Saturation field of competing exchange on a modulated diamond lattice, J = (1, 0.4, 1, −1)

Spins 1/2 sit on an infinite diamond lattice with a periodic pattern of couplings. Its 3D cell has eight sites (A1 to A4, B1 to B4), and A4(1,0,0) is A4 shifted by (1,0,0) cells. Each cell's 16 bonds form four classes of equivalent bonds:
class 1, J₁ = 1: A1–B1, A2–B3, A3–B4, A4–B2 (making dimers)
class 2, J₂ = 0.4: A1–A2, A1–A4(1,0,0), A2–A3(0,−1,1), A3–A4(1,1,0) (making chains)
class 3, J₃ = 1: A1–B4(0,0,1), A2–B2(0,0,1), A3–B1, A4–B3 (making dimers)
class 4, J₄ = −1: B1–B2, B1–B3(0,1,0), B2–B4(−1,0,0), B3–B4(−1,−1,1) (making chains)
At these couplings classes 1 and 3 are also equivalent to each other, but only symmetries that keep each class are used.
H = Σ J Sᵢ·Sⱼ − h Σ Sᶻᵢ counts each bond once, with ħ = 1. Bound h*, the least h at which the fully polarized state is a ground state.

Bounds are rounded outwards (lower ones down, upper ones up), and a tiny safety margin can shift even round values. Gaps and percentages come from the printed bounds.

Let p₁, p₂, p₃, p₄ average the singlet projector Π = 1/4 − S·S by class, and n average ν = 1/2 − Sᶻ. A cell's energy exceeds the polarized state's by −4p₁ − 1.6 p₂ − 4p₃ + 4p₄ + 8hn. Since 0 ≤ Πᵢⱼ ≤ νᵢ + νⱼ, and the antiferromagnetic couplings sum to 2.8 at A1 and 2 at B1, h* ≤ 2.8.

Give a magnon, or one flipped spin, the amplitudes u = 3, −3, 3, −3, −1, 1, 1, −1 on A1, A2, A3, A4, B1, B2, B3, B4 in every cell. A bond's Π is then (Δu)²/2, and by class Σ(Δu)² is 4 × 4² = 64, 4 × 6² = 144, 4 × 4² = 64 and 4 × 2² = 16. So h* ≥ (64 + 0.4 × 144 + 64 − 16)/(2 × 40) = 53/25 = 2.12.

Each of these optimized states lies below the polarized one for h under its entry, by interval arithmetic.
state | h* ≥
eight unentangled spins, repeated by (1,0,0) (0,1,0) (0,0,1), with n = 0.06 | 1.982
one 16-site cluster, repeated by (1,0,0) (0,1,1) (0,1,−1), with n = 0.11 | 1.982
one 16-site cluster joined by two 4-site gates, repeated by (1,0,0) (0,1,1) (0,1,−1), with n = 0.11 | 1.984
A search for compact bound states of two, three or four magnons found none that beats one magnon.

Spread the coefficients of −4p₁ − 1.6 p₂ − 4p₃ + 4p₄ + 8hn over a cluster to make an operator W, perhaps with added terms whose weights cancel over equivalent places. If W ≥ 0, then summing its symmetry copies shows that no state lies below the polarized one, so h* ≤ h. Here are four of 34 clusters tried with tuned weights, each the best trade-off of bound and simplicity in its size range, except IV, picked as a weaker contrast:
I, a hexagon with one of its twelve neighbours: A1, A2, B3, A4, B2, B1, B1(0,−1,0)
II, a hexagon with three of its twelve neighbours: A1, A2, B3, A4, B2, B1, A1(−1,0,0), A2(0,0,−1), A4(1,0,0)
III, a hexagon with five of its twelve neighbours and one further site: A1, A2, B3, B1(0,−1,0), A3(0,−1,0), A4(1,0,0), A1(0,−1,0), A2(0,0,−1), A3(0,−1,1), A4, B1, B2
IV, a class-1 bond with its six neighbours and four further sites: A1, B1, A2, A3, A4(1,0,0), B2, B3(0,1,0), B4(0,0,1), A2(0,0,−1), A3(0,−1,0), A2(0,1,0), A3(0,0,1)
The table has the best h at which a search by Newton's method certified each, to 0.001, with the number of free weights in brackets.
cluster | sites | equal weights | tuned weights | added pair terms | added three-site terms | gap relative to 2.120 | seconds
I | 7 | 3.779 | 2.312 (8) | 2.312 (16) | 2.312 (20) | 9.1% | 0.9
II | 9 | 3.642 | 2.312 (12) | 2.244 (30) | 2.244 (42) | 5.8% | 4
III | 12 | 3.028 | 2.230 (20) | not run | not run | 5.2% | 4
IV | 12 | 3.989 | 2.301 (19) | 2.160 (65) | not run | 1.9% | 12

At h = 2.32, number the sites of I from 1 to 7 and share out these weights evenly:
Π, class 1, total −4: −1.33 over 1–6; −1.34 over 2–3; −1.33 over 4–5
Π, class 2, total −1.6: −1.6 over 1–2
Π, class 3, total −4: −4 over 3–4
Π, class 4, total 4: 0 over 3–7; 4 over 5–6
ν, A sites, total 9.28: 2.54 over 1; 2.54 over 2; 4.2 over 4
ν, B sites, total 9.28: 6.59 over 3; 1.34 over 5; 1.34 over 6; 0.01 over 7
With 1 to 6 flipped spins, W's lowest levels are 0.0078, 0.018, 0.29, 1.5, 3.6, 8.1, and no other sector of flipped spins goes below the least of them. Interval Cholesky factorization proves W ≥ 0.0078 outside the polarized state, where it vanishes, so h* ≤ 2.32. The table's 2.312 comes from a separate certificate at that h, with the weights tuned to seven decimals.

The best upper bound is the table's entry for IV with added pair terms, whose certificate isn't printed. So 2.120 ≤ h* ≤ 2.160. Cluster IV closes 94% of the distance from 2.8 to 2.120. No state tried beats the single magnon's 2.120, but the bounds leave room for one.